How many s and p electrons does Ag⁴³⁺ have?

Ag⁴³⁺ (beryllium-like silver) has 4 electrons and a fixed nucleus, with H = Σᵢ(−½∇ᵢ² − 47/rᵢ) + W (continuum, nonrelativistic, atomic units), where W sums 1/rᵢⱼ over 6 pairs. Let n count the electrons with orbital angular momentum l. Bound ⟨n⟩ in an exact ground state, of energy E.

Bounds are rounded outwards (lower ones down, upper ones up). The gap and percentages come from the printed numbers.

The Hartree–Fock determinant 1s² 2s² ¹S gives E ≤ −2688.2. So for any number t, a lower bound L on H + tn gives, in the ground state, t⟨n⟩ ≥ L − E ≥ L + 2688.2. Smearing the 4 electrons to Gaussians of width s lowers their repulsion, and their difference from a screening charge (charges q shaped like exp(−r²/a²)) has a positive Coulomb energy. Dropping that square gives Onsager's inequality W ≥ Σᵢu(rᵢ) − D, with u(r) = maxₛ[Σq erf(r/√(a² + s²))/r − 1/(√(2π)s)] and D = ΣΣqq′/√(π(a² + a′²)). That leaves independent electrons, whose lowest levels we add up. At t = 0, (q, a) = (1.85, 0.037), (2.1, 0.13) gives D ≤ 82.87 (the unrounded sum of self-energies near 36.9, 13.5 and a cross term near 32.4). At a few radii, with one term for each Gaussian and the smeared electron's self-energy last, adding the terms as rounded:

r | best s | u(r) | screened charge 47 − ru
0.02 | 0.028 | 42.4 + 17.7 − 14.2 = 45.9 | 46.1
0.05 | 0.040 | 29.8 + 16.7 − 10.0 = 36.5 | 45.2
0.1 | 0.067 | 17.3 + 14.0 − 6.0 = 25.3 | 44.5
0.2 | 0.12 | 9.0 + 9.3 − 3.3 = 15.0 | 44.0

Lower bounds on the filled levels of −½∇² − 47/r + u are 1s² −1062.45, 2s² −253.16, so E ≥ −2631.22 − 82.87 ≥ −2714.1. That gap, 25.9 or 0.96% of the upper bound's size, gets divided by t, so t can't be small, while a large t distorts the atom.

The term tn shifts every level of one l by t, so t > 0 bounds the count from below and t < 0 from above. Each time the screening is refitted and the levels are refilled. An l that the determinant leaves empty is only lowered. The table has the best t tried from a round series, and, if that gives information, a smaller and a larger one.

l | t | L | count
s | 300 | −2108.0 | ≥ 1.93
s | 700 | −1308.0 | ≥ 1.97
s | 1500 | −1072.1 | ≥ 1.07
s | −1000 | −6714.1 | ≤ 4.03 (no information)
p | −300 | −3308.0 | ≤ 2.07
p | −700 | −4108.0 | ≤ 2.03
p | −1500 | −7072.1 | ≤ 2.93

With the s levels raised by 700, (q, a) = (1.92, 0.038), (2.02, 0.11) gives D ≤ 91.11 and, per electron, the lower bounds 1s² −359.54, 2p² −248.90, so H + tn ≥ −1216.88 − 91.11 ≥ −1308.0. Compared with t = 0, the filling has 2 more in 2p, with 2 fewer in 2s. Hence the s count is ≥ (−1308.0 + 2688.2)/700 ≥ 1.97.

With the p levels lowered by 700, (q, a) = (1.92, 0.038), (2.02, 0.11) gives D ≤ 91.11 and, per electron, the lower bounds 1s² −1059.54, 2p² −948.90, so H + tn ≥ −4016.88 − 91.11 ≥ −4108.0. Compared with t = 0, the filling has 2 more in 2p, with 2 fewer in 2s. Hence the p count is ≤ (−4108.0 + 2688.2)/(−700) ≤ 2.03.

Taking the best rows, and that each count lies between 0 and 4:

l | determinant | certified
s | 2 + 2 | 1.97 to 4.00
p | 0 | 0.00 to 2.03

The lower bounds account for 1.97 of the 4 electrons, or 49%. The table shows a positive mean count for s, and leaves that open for p.